The Hartree–Fock weight in trans-cinnamaldehyde, from energy moments

trans-Cinnamaldehyde, C₉H₈O, has the SMILES O=C/C=C/c1ccccc1, whose order numbers its heavy atoms. It is held planar, with these (y, z) in Å: O1 (−0.42, 4.70), C2 (0.26, 3.69), C3 (−0.28, 2.33), C4 (0.54, 1.26), C5 (0.19, −0.16), C6 (1.22, −1.12), C7 (0.93, −2.48), C8 (−0.40, −2.91), C9 (−1.44, −1.97), C10 (−1.15, −0.61). Hydrogens lie on the outer bisectors, with C–H = 1.09 Å. Ĥ is the Coulomb Hamiltonian of 8 of its 10 valence π electrons (62 electrons in all are frozen) in 8 orbitals: π₂² π₃² π₄² π₅² of Hartree–Fock (RHF) in 6-31G, and the lowest 4 of the 5 virtual π combinations closest to the STO-3G space. Its rounded integrals define a finite-basis problem, not the continuum one. Energies are in mEh, with totals counted from E(RHF) = −420.152 Eh. The Fock levels are π₂ −522 (20% on O1), π₃ −421 (28% on C4), π₄ −354, π₅ −320 (23% on C3), π₆ 123 (23% on C4), π₇ 219, π₈ 240 (23% on C2) and π₉ 350 (29% on C3). Percentages are uncertified weights of orbitals on atoms and, below, of vectors in excitations i → a of the RHF determinant (only the largest are listed).

ψ is the lowest of 1764 ¹A′ states (in Cs), with energy E₀. Bound w = |⟨Φ|ψ⟩|², for the RHF determinant Φ, from its Lanczos coefficients a_k (diagonal) and b_k, which encode its energy moments, and a sharp floor under the second level. Bounds are rounded outwards. Widths are taken from the printed bounds; other table entries, intermediate steps and diagnostics use unrounded values.

As exceptions, (V/D)², the share of the variance and the share of the slack come from the printed numbers.

The second ¹A′ level (45% π₄ → π₆), rounded down, is β = 202. A verified Cholesky factorization of Ĥ − β plus a rank-one term proves that only ψ lies below it (this step needs the whole matrix, and is not timed below). So w is Φ's whole weight below 202. These are the heaviest excitations in ψ, each with the norm V and mean energy D of its part of ĤΦ, and the first-order weight (V/D)² (all uncertified):
excitation | coupling V | energy D | (V/D)² | weight in ψ
π₄² → π₇² | 82 | 659 | 0.015 | 0.014
π₅² → π₆² | 43 | 550 | 0.0061 | 0.0092
π₄ π₅ → π₆ π₇ | 50 | 602 | 0.0069 | 0.0084
π₃ π₅ → π₆ π₈ | 61 | 881 | 0.0048 | 0.0076
π₄ π₅ → π₇ π₈ | 63 | 773 | 0.0066 | 0.0061

Their V² make up 36% of the variance, b₁² = 228.98². With a₁ = 0, Cantelli's inequality gives w ≥ 202²/(202² + 228.98²) ≈ 0.437. Next, a₂ = 858.33, so the Ritz values are 429.165 ∓ √(429.165² + 228.98²) = −57.27 and 915.60. As E₀ is below the first, averaging (Ĥ − 915.60)² in Φ gives w ≤ (228.98² + 915.60²)/972.87² ≈ 0.942 (Gauss). For the other side, the pivots of the Lanczos matrix minus β start from d₁ = −202, with d₂ = 858.33 − 202 + 228.98²/202 = 915.9. Closing the chain with a* = β + b₂²/d₂ = 202 + 394.93²/915.9 = 372.3 makes β an eigenvalue, with the levels −86.6, 202 and 1115.3 (Gauss–Radau) and the lowest eigenvector (1, −0.3784, 0.3256). No spectrum with these moments has less weight below β (Chebyshev–Markov–Stieltjes), so w ≥ 1/(1 + 0.3784² + 0.3256²) ≈ 0.800.

Repeating this for 9 steps (11 ms to find a_k and b_k), the lowest levels also enclose E₀ (Lehmann, Ritz). The last column uses the uncertified w = 0.90931:
k | a_k | b_k | d_k | a* | E₀ ≥ | E₀ ≤ | w ≥ | w ≤ | width/(1 − w)
1 | 0 | 229 | −202 | −58 | −259.6 | 0 | 0.437 | 1 | 6.2
2 | 858 | 395 | 916 | 372 | −86.7 | −57.2 | 0.800 | 0.942 | 1.6
3 | 1356 | 637 | 984 | 614 | −70.7 | −64.4 | 0.881 | 0.922 | 0.45
4 | 1590 | 773 | 976 | 814 | −68.0 | −66.1 | 0.899 | 0.914 | 0.17
5 | 1993 | 840 | 1179 | 800 | −67.14 | −66.66 | 0.9063 | 0.9110 | 0.052
6 | 2078 | 1003 | 1278 | 989 | −66.94 | −66.78 | 0.9083 | 0.9101 | 0.020
7 | 2174 | 1126 | 1185 | 1272 | −66.885 | −66.827 | 0.90893 | 0.90966 | 0.0080
8 | 2416 | 1043 | 1143 | 1153 | −66.867 | −66.846 | 0.90915 | 0.90945 | 0.0033
9 | 2327 | 983 | 1174 | 1026 | −66.8602 | −66.8531 | 0.90924 | 0.90936 | 0.0013

At k = 3, 69% of the slack is in the lower bound, whose spectrum puts 0.063 at 202. The true second level has 1.1×10⁻⁵, and the heaviest excited levels have 0.011 at 457 (12% π₃ → π₈), 0.0062 at 497 (21% π₂ → π₈) and 0.012 at 583 (11% π₅² → π₈²), uncertified. Lowering β to 68 or −13 would leave w ≥ 0.800 or 0.488. Knowing E₀ = −66.86 would give Eckart's w ≥ 202/268.86 ≈ 0.751, and Gordon's w ≤ 1/(1 + (66.86/228.98)²) ≈ 0.922, and then [0.890, 0.913] at k = 2, [0.9051, 0.9101] at k = 3 and [0.9081, 0.9096] at k = 4.